Grand potential of free fermions on the face-centred cubic lattice at T = 1

The infinite face-centred cubic lattice has a site at each integer (r₁,r₂,r₃). Bonds join sites that differ by (1,0,0), (0,1,0), (0,0,1), (1,−1,0), (1,0,−1) or (0,1,−1). Spinless fermions hop with the one-particle matrix h, whose elements are −1 on every bond, with site energies 2 measured from the chemical potential. With Boltzmann's constant 1, bound W = 1 − T ln 2 − Ω, where Ω is the grand potential per site.

Bounds are rounded outwards (lower ones down, upper ones up), and the gaps between them come from the printed numbers.

Over h's eigenvalues ε, Ω = ⟨ε⟩/2 − T⟨ln 2cosh(ε/2T)⟩. So W is the mean of g(x) = ln cosh((1/2)√x) over the spectrum of x = h². As a sum of T ln(1 + x/ν²) over Matsubara frequencies ν, g has derivatives of alternating sign. The largest absolute row sum of h is 14, so x ≤ 196.

Summing the squares in a row of hᵏ gives the diagonal of h²ᵏ.
h²: 2² + 12×1² = 16; h⁴: 16² + 6×4² + 24×2² + 12×1² = 460; h⁶: 12×33² + 32² + 24×9² + 44×6² + 48×3² + 12×1² = 18064; h⁸: 460² + 6×192² + 24×108² + 12×76² + 12×64² + 6×36² + 48×28² + 56×24² + 36×16² + 24×12² + 24×6² + 48×4² + 12×1² = 923164.

For k = 0, 1, …, the moments mₖ = ⟨xᵏ⟩ begin 1, 16, 460, 18064, 923164, 57954016, 4162333696, 323635959040. The means of (196 − x)xᵏ begin 180, 2676, 72096, 2617380, 122986128, 7196653440.

A Gauss, Radau or Lobatto rule replaces the spectrum by a few weighted nodes with the same moments up to order K, fixing none, one or both ends of x's range as nodes. The others are the roots of a polynomial that is orthogonal under the weight which vanishes at those ends. The rule integrates a Hermite interpolant of g, whose remainder has one sign, so rules with a node at 0 give lower bounds and the others upper bounds.
K = 1: Lobatto gives (45/49) g(0) + (4/49) g(196), so W ≥ 0.514.
   Gauss gives g(16), so W ≤ 1.326.
K = 2: Radau gives (51/115) g(0) + (64/115) g(115/4), so W ≥ 1.108.
   Radau gives 0.99374 g(223/15) + (17/2717) g(196) ≈ 1.2478 + 0.0395, so W ≤ 1.288.
K = 3: Lobatto gives 0.4116 g(0) + 0.5875 g(6008/223) + 0.0008732 g(196) ≈ 0 + 1.1208 + 0.0055, so W ≥ 1.126.
   Gauss, from the roots of 17x² − 892x + 6452, gives 0.79125 g(8.6637) + 0.20875 g(43.807) ≈ 0.6567 + 0.5464, so W ≤ 1.204.
K = 4: Radau, from the roots of 1613x² − 134608x + 2048903, gives 0.3110 g(0) + 0.6383 g(20.03) + 0.05070 g(63.42) ≈ 0 + 0.9931 + 0.1668, so W ≥ 1.159.
   Radau, from the roots of 40391x² − 1931941x + 12543581, gives 0.74566 g(7.748) + 0.25416 g(40.08) + 0.00017915 g(196) ≈ 0.566 + 0.629 + 0.001, so W ≤ 1.196.
K = 5: Lobatto, from the roots of x² − 77.734x + 1116.2, gives 0.2971 g(0) + 0.63657 g(19.006) + 0.06632 g(58.73) + 3.474×10⁻⁵ g(196) ≈ 0 + 0.954 + 0.208 + 0.0002, so W ≥ 1.162.
   Gauss, from the roots of 70795x³ − 7730692x² + 185565617x − 691772432, gives 0.5509 g(4.557) + 0.43000 g(27.967) + 0.019092 g(76.675) ≈ 0.2677 + 0.8411 + 0.0704, so W ≤ 1.180.

Gaps are relative to the last row's midpoint, W ≈ 1.17, and some odd K are skipped.
K | W ≥ | W ≤ | gap/W
6 | 1.1712 | 1.1782 | 0.60%
7 | 1.1718 | 1.1754 | 0.31%
8 | 1.1733 | 1.1751 | 0.15%
10 | 1.17380 | 1.17420 | 0.034%
12 | 1.17392 | 1.17403 | 0.0094%
14 | 1.173948 | 1.173974 | 0.0022%
These rules and 14 exact moments took 0.2 s. The high-temperature series begins 2 − 115/48 + 1129/180 − 3923447/161280 ≈ −18.45, with growing terms. At K = 8, knowing only x ≤ 392 gives W ≤ 1.1752, and having no ceiling W ≤ 1.1754, which multiply the gap by 1.1 and 1.2.

Now reverse the hopping's sign on the (0,1,0) and (1,0,−1) bonds.
h²: 2² + 12×1² = 16; h⁴: 16² + 12×8² + 6×4² + 24×2² + 12×1² = 1228; h⁶: 128² + 12×81² + 6×48² + 24×30² + 12×18² + 24×9² + 8×6² + 48×3² + 12×1² = 137104.
The moments become 1, 16, 1228, 137104, 17868316, 2541581536, …, first differing at m₂. With the same K for both models, it takes K = 3 to prove that this raises Ω, by W ≤ 0.994 against the old bound, W ≥ 1.126.